The hyperfine ground state of a colour centre with 16 nuclei

A spin 1, S₁, has H = Σ A S₁·I (model values, MHz) with 3 × ¹³C (I = 1/2, A = 40), 3 × ¹³C (I = 1/2, A = 24), 3 × ¹³C (I = 1/2, A = 4), 1 × ¹³C (I = 1/2, A = 3), 3 × ¹³C (I = 1/2, A = −15), 2 × ¹³C (I = 1/2, A = −20) and 1 × ²⁹Si (I = 1/2, A = −50). Bound the lowest energy E₀.

Bounds are rounded outwards (lower ones down, upper ones up), term by term in the sums for δ. Errors come from the printed bounds.

E₀ is at least the sum of the minima of H's parts, and for spins a ≤ b a dot product lies between −a(b+1) and ab. Nucleus by nucleus, E₀ ≥ −3×40×(1/2)×(1 + 1) − 3×24×(1/2)×(1 + 1) − 3×4×(1/2)×(1 + 1) − 3×(1/2)×(1 + 1) − 3×15×1×(1/2) − 2×20×1×(1/2) − 50×1×(1/2) = −274.5.

Call the groups' total spins S₂ to S₈. A star of bonds has no sign problem, so by Perron–Frobenius the ground state has each at its largest size, K = 3×1/2 = 3/2 for S₂, 3×1/2 = 3/2 for S₃, 3×1/2 = 3/2 for S₄, 1/2 for S₅, 3×1/2 = 3/2 for S₆, 2×1/2 = 1 for S₇ and 1/2 for S₈. Lieb–Mattis gives its total spin, S = |3/2 + 3/2 + 3/2 + 1/2 − 3/2 − 1 − 1/2 − 1| = 1. The collinear state gives E₀ ≤ −1×(40×3/2 + 24×3/2 + 4×3/2 + 3×1/2 + 15×3/2 + 20×1 + 50×1/2) = −171, and group by group E₀ ≥ −40×1×(3/2 + 1) − 24×1×(3/2 + 1) − 4×1×(3/2 + 1) − 3×(1/2)×(1 + 1) − 15×1×(3/2) − 20×1×1 − 50×1×(1/2) = −240.5.

Slice the couplings into nested layers, each with one coupling to a sum of spins S(…):
  16 S₁·S₂ ≥ −16×1×(3/2 + 1) = −40
  20 S₁·S(2,3) ≥ −20×1×(3 + 1) = −80
  S₁·S(2,3,4) ≥ −1×1×(9/2 + 1) = −5.5
  3 S₁·S(2,3,4,5) ≥ −3×1×(5 + 1) = −18
  −15 S₁·S₆ ≥ −15×1×(3/2) = −22.5
  −20 S₁·S₇ ≥ −20×1×1 = −20
  −50 S₁·S₈ ≥ −50×1×(1/2) = −25
So E₀ ≥ −211.

The negative couplings give at least −67.5, and the positive ones can be treated better. Split S₁ into 2 spins 1/2, and minimize each alone. For spin 1/2 and A > 0 the ground state has every group up and the central spin down, mixed with single flip-flops. Its energy is −ΣAK/2 − δ, where the secular equation reads δ = Σ A²K/(2ΣAK + 2δ − A). Here 2ΣAK = 207 and A²K = 40²×3/2 = 2400, 24²×3/2 = 864, 4²×3/2 = 24, 3²×1/2 = 4.5. The right side falls with δ, so upper and lower bounds alternate, starting from half the largest A:
  δ ≤ 20 gives δ ≥ 2400/207 + 864/223 + 24/243 + 4.5/244 ≥ 11.59 + 3.87 + 0.09 + 0.01 = 15.56
  δ ≥ 15.56 gives δ ≤ 2400/198.12 + 864/214.12 + 24/234.12 + 4.5/235.12 ≤ 12.12 + 4.04 + 0.11 + 0.02 = 16.29
  δ ≤ 16.29 gives δ ≥ 2400/199.58 + 864/215.58 + 24/235.58 + 4.5/236.58 ≥ 12.025 + 4.007 + 0.101 + 0.019 = 16.152
  δ ≥ 16.152 gives δ ≤ 2400/199.304 + 864/215.304 + 24/235.304 + 4.5/236.304 ≤ 12.042 + 4.013 + 0.102 + 0.02 = 16.177
So E₀ ≥ −67.5 − 2×(207/4 + 16.177) = −203.354.

From above, couple spins of sizes a and b to c (a ⊗ b → c), step by step. In a coupled state Sᵢ acts as gᵢS(X) (projection theorem), with g = 1 at first. Joining X to Y adds the energy G times the product S(X)·S(Y), where G = Σ A gᵢgⱼ over the bonds between them:
  Align S(1,6,7,8) to 4: g = 1/8 for spin 1/2, 1/4 for spin 1 and 3/8 for spin 3/2, inner bonds −15×1.5 − 20×1 − 50×0.5 = −67.5.
  Align S(2,3) to 3: g = 1/2.
  Align S(4,5) to 2: g = 1/4 for spin 1/2 and 3/4 for spin 3/2.
  S(1,6,7,8) with S(2,3), 4 ⊗ 3 → 1: product (2 − 20 − 12)/2 = −15, G = 40×(1/4)×(1/2) + 24×(1/4)×(1/2) = 8, energy −120; g scales by (20 − 15)/2 = 5/2 and −3/2.
  S(1,2,3,6,7,8) with S(4,5), 1 ⊗ 2 → 1: product (2 − 2 − 6)/2 = −3, G = 4×(5/8)×(3/4) + 3×(1/4)×(5/8) = 75/32, energy −225/32.
So E₀ ≤ −67.5 − 120 − 225/32 = −6225/32, with S = 1.

Diagonalizing 1281 states certifies −199.01 ≤ E₀ ≤ −199.00 MHz. Measured from the upper end, and relative to the 28 that it gains below the collinear state, the errors are 270% for nuclei, 148% for groups, 43% for layers, 16% for δ and 16% for the coupled state. At total Sᶻ = 1, ⟨Sᶻ⟩ ≈ −0.383 for S₁, 0.612 for S₂, 0.663 for S₃, 1.052 for S₄, 0.390 for S₅, −0.681 for S₆, −0.444 for S₇ and −0.208 for S₈, which add up to it apart from rounding.